A conformal image of the disc, of degree 11 and with twofold symmetry

The region is the image of |z| < 1 under f = z + z³/3 + 2z⁵/15 + 2z⁷/21 + z⁹/27 + z¹¹/33. Bound the lowest eigenvalue λ of the continuum −∇² with a hard wall.

Bounds are rounded outwards (lower ones down, upper ones up). Gaps and percentages come from the printed bounds.

Here f′ = 1 + z² + 2z⁴/3 + 2z⁶/3 + z⁸/3 + z¹⁰/3. As (1 − z²)f′ = 1 − z⁴/3 − z⁸/3 − z¹²/3 has a positive real part, f is close-to-convex and so one-to-one (Kaplan). Pulled back to the disc, with z = r exp(iθ), the problem is −∇²ψ = λ|f′|²ψ. The area is π(1 + 1/3 + 4/45 + 4/63 + 1/81 + 1/99) ≤ 1.50817π, so with j = 2.4048255…, Faber–Krahn gives λ ≥ j²/1.50817 ≥ 3.834. The trial state 1 − r² gives λ ≤ 1/(1/6 + 1/60 + 2/945 + 1/1134 + 1/8910 + 1/15444) ≤ 5.362. The torsion function solves −∇²w₁ = |f′|² term by term:

source | term of w₁ | ∫source×w₁/π
1 | (1 − r²)/4 | 0.152040
r⁴ | (1 − r⁶)/36 | 0.027064
4r⁸/9 | (1 − r¹⁰)/225 | 0.004978
4r¹²/9 | (1 − r¹⁴)/441 | 0.002724
r¹⁶/9 | (1 − r¹⁸)/2916 | 0.000430
r²⁰/9 | (1 − r²²)/4356 | 0.000296
2r² × cos 2θ | (r² − r⁴)/6 × cos 2θ | 0.019467
4r⁶/3 × cos 2θ | (r² − r⁸)/45 × cos 2θ | 0.005423
8r¹⁰/9 × cos 2θ | 2(r² − r¹²)/315 × cos 2θ | 0.001990
4r¹⁴/9 × cos 2θ | (r² − r¹⁶)/567 × cos 2θ | 0.000631
2r¹⁸/9 × cos 2θ | (r² − r²⁰)/1782 × cos 2θ | 0.000218
4r⁴/3 × cos 4θ | (r⁴ − r⁶)/15 × cos 4θ | 0.002552
4r⁸/3 × cos 4θ | (r⁴ − r¹⁰)/63 × cos 4θ | 0.001414
4r¹²/9 × cos 4θ | (r⁴ − r¹⁴)/405 × cos 4θ | 0.000300
4r¹⁶/9 × cos 4θ | (r⁴ − r¹⁸)/693 × cos 4θ | 0.000208
4r⁶/3 × cos 6θ | (r⁶ − r⁸)/21 × cos 6θ | 0.000823
2r¹⁰/3 × cos 6θ | (r⁶ − r¹²)/162 × cos 6θ | 0.000260
4r¹⁴/9 × cos 6θ | (r⁶ − r¹⁶)/495 × cos 6θ | 0.000120
2r⁸/3 × cos 8θ | (r⁸ − r¹⁰)/54 × cos 8θ | 0.000115
2r¹²/3 × cos 8θ | (r⁸ − r¹⁴)/198 × cos 8θ | 0.000080
2r¹⁰/3 × cos 10θ | (r¹⁰ − r¹²)/66 × cos 10θ | 0.000038

The last column adds up to m₁ ≤ 0.22118. The disc with the same torsional rigidity πm₁ has a lower level (Kohler-Jobin), so λ ≥ j²/√(8m₁) ≥ 4.3475. Iterate −∇²wₙ₊₁ = |f′|²wₙ exactly, with mₙ = ∫|f′|²wₙ/π and m₀ = area/π. Then wₙ has the energy m₂ₙ₋₁/m₂ₙ, an upper bound, and the variance m₂ₙ₋₂/m₂ₙ − (m₂ₙ₋₁/m₂ₙ)². From below, Payne–Rayner's (∫ψ)² ≥ (4π/λ)∫ψ² gives λ²ⁿ⁺¹ ≥ 4/m₂ₙ, and Temple can use λ₂ ≥ 7.66, twice Faber–Krahn's bound (Krahn–Szegő).

n | m₂ₙ₋₁ | m₂ₙ | variance | Payne–Rayner | Temple | upper | Temple's gap/upper | time so far
1 | 0.221172 | 0.0428962 | 8.574 | 4.5346 | 1.731 | 5.156 | 66% | 5 ms
2 | 0.00860850 | 0.00174116 | 0.192 | 4.7015 | 4.873 | 4.9442 | 1.4% | 40 ms
3 | 0.000353003 | 7.16255×10⁻⁵ | 0.0196 | 4.7658 | 4.9212 | 4.92846 | 0.15% | 0.1 s

The best mixtures of the first two, three and four iterates put λ in [4.890, 4.933], [4.9251, 4.9263] and [4.926198, 4.926202]. Against the last upper bound, Faber–Krahn is 22% too low, and Kohler-Jobin 12%.